Temple's bound for H₁₂¹¹⁺ as a hexagon with spokes

Nuclei 1–6 (charge 1) are at height z = 0, 0.8 from the z axis, at azimuths 0°, 60°, …, 300°; nuclei 7–12 (charge 1) are at height z = 0, 1.6 from the z axis, at azimuths 0°, 60°, …, 300°. They are held fixed. An electron in ℝ³, at distances r₁, …, r₁₂ from them, has H = −½Δ − 1/r₁ − … − 1/r₁₂ in atomic units. We enclose its ground energy E from a trial function's mean ⟨H⟩ and variance σ².

Bounds are rounded outwards (lower ones down, upper ones up), and gaps come from the printed numbers. Each basis's ⟨H⟩ and Eckart's numerator are rounded up, and ρ and Eckart's denominator down.

The point group D₆h makes the sites within {1–6} and {7–12} equivalent. The distances, which the sums use unrounded, are
site | to 1–6 | to 7–12 | others' charge/distance, summed | ⟨H⟩ in its 1s orbital
1 | 0.8 (×2), 1.39 (×2), 1.6 | 0.8, 1.39 (×2), 2.12 (×2), 2.4 | 8.62 | −7.21
7 | 0.8, 1.39 (×2), 2.12 (×2), 2.4 | 1.6 (×2), 2.77 (×2), 3.2 | 6.34 | −5.97

The ground state has no node, so the group leaves it unchanged, and all trial functions below are invariant too. If ρ is at most the next level of that symmetry, then ⟨(H−E)(H−ρ)⟩ ≥ 0, so E ≥ ⟨H⟩ − σ²/(ρ − ⟨H⟩) once ⟨H⟩ < ρ. Birman–Schwinger with N Sturmian shells on each of the 12 sites and a bounded tail certifies these floors under the first three such levels:
N | lowest | second | third | time
2 | −12.3 | −11.0 | −9.29 | 20 ms
4 | −9.45 | −6.56 | −5.08 | 10 ms
6 | −9.26 | −6.08 | −4.76 | 20 ms
8 | −9.24 | −6.03 | −4.72 | 40 ms
12 | −9.23 | −6.01 | −4.71 | 0.2 s
19 | −9.226 | −6.006 | −4.708 | 3.9 s
So take ρ = −6.01.

As a first trial function u, add up
10e^(−1.5rᵢ²) + 5e^(−10rᵢ²) for i = 1–6;
−e^(−1.5rᵢ²) + 2e^(−10rᵢ²) for i = 7–12.
With T = −½Δ and V = T − H, normalized u has ⟨T⟩ = 1.64, ⟨V⟩ = 10.80, ‖Tu‖² = 6.66, 2⟨Tu,Vu⟩ = 42.69 and ⟨V²⟩ = 121.52. So ⟨H⟩ is in [−9.17, −9.16] and σ² = ‖Hu‖² − ⟨H⟩² ≈ 6.66 − 42.69 + 121.52 − 83.97, from unrounded integrals, is at most 1.52, which gives E ≥ −9.17 − 1.52/3.15 ≥ −9.66.

Now give each site Gaussians with exponents 0.08×2.5ʲ, j = 0–31 for s, 1–10 for p, 1–6 for d and 2–4 for f, and keep their combinations of that symmetry; the interval integrals take 32 s. Temple uses the Ritz vector, and Lehmann's bound is Temple's maximized over the basis, which grows in j or in angular momentum, whichever gives the smaller σ². The split is the percentage of σ² within 0.06 of a site, from 0.06 to 0.6, and beyond 0.6 (uncertified).
basis | size | ⟨H⟩ | σ² ≤ | split | Temple | Lehmann | its gap/(−E)
s, j≤3 | 8 | −9.105 | 2.35 | 32/51/17 | −9.87 | −9.78 | 7.3%
s, j≤6 | 14 | −9.179 | 1.10 | 62/25/13 | −9.53 | −9.47 | 3.2%
s, j≤10 | 22 | −9.181 | 0.456 | 31/37/32 | −9.33 | −9.29 | 1.2%
sp, j≤10 | 42 | −9.2231 | 0.170 | 78/13/9 | −9.277 | −9.272 | 0.53%
sp, j≤15 | 52 | −9.2232 | 0.0531 | 31/41/28 | −9.240 | −9.235 | 0.13%
spd, j≤15 | 76 | −9.22480 | 0.0148 | 96/2/2 | −9.2295 | −9.2293 | 0.049%
spd, j≤20 | 86 | −9.224808 | 0.00209 | 70/16/14 | −9.22546 | −9.22540 | 0.0064%
spd, j≤25 | 96 | −9.224808 | 0.000851 | 27/38/35 | −9.22508 | −9.22501 | 0.0022%
spdf, j≤25 | 108 | −9.2248204 | 0.000352 | 47/42/11 | −9.224930 | −9.224915 | 0.0010%
spdf, j≤31 | 120 | −9.2248204 | 0.000221 | 15/67/18 | −9.224890 | −9.224874 | 0.00058%
In the last row Temple's bound is 0.000221/3.21 ≈ 6.9×10⁻⁵ under ⟨H⟩, and beats the Sturmian floor −9.226.

Raising the top exponent from 74506 to 7.3×10⁶ divides σ² by 7.1 and lifts Temple's bound by 0.0040, while the unrounded ⟨H⟩ moves by 7×10⁻⁹. A missing cusp costs variance in proportion to (charge × ψ)² at the site. The best ψ has |ψ| = 0.58 at {1–6} and |ψ| = 0.14 at {7–12}, which, counting every site, predicts shares of 94% and 6%; within 0.06 of the sites, the row spd, j≤15 has 95% and 5%. In the row s, j≤10, Lehmann's vector cuts Temple's error, measured from −9.2248204, 1.6-fold although only 95% of it is the wanted state; 5% is the last row's second Ritz state, at −6.00.

Leaving out some of the 120 functions moves the two unrounded bounds as follows:
left out | ⟨H⟩ rises by | Lehmann falls by
j>10 | 6.8×10⁻⁶ | 0.041
exponents up to 0.2 | 1.2×10⁻⁶ | 5.3×10⁻⁶
p | 0.00028 | 0.0018
d | 0.00010 | 0.0011
f | 1.2×10⁻⁵ | 8.9×10⁻⁵
those on {1–6} | 0.11 | 0.38
those on {7–12} | 0.0014 | 0.0014

The second level's floor from N = 2, −11.0, is under E itself and can't serve as ρ. With ρ = −6.56 from N = 4, Temple's last gap would be 8.3×10⁻⁵ in place of 6.9×10⁻⁵. Ignoring symmetry, ρ couldn't exceed the first excited level, about −7.80 (uncertified), which would widen the gap at least 2.2-fold. Lehmann's method with two levels under ρ = −4.71 gives E ≥ −9.224858. Its floor for the second level of this symmetry, with the second Ritz value, puts that level in [−6.00476, −6.00464], which is [3.22006, 3.22022] above E. By Eckart's inequality, at most (⟨H⟩ − E)/(ρ − E) ≤ 3.8×10⁻⁵/3.21 ≤ 1.2×10⁻⁵ of the last Ritz vector's squared norm lies outside the true state. Altogether −9.224858 ≤ E ≤ −9.2248204.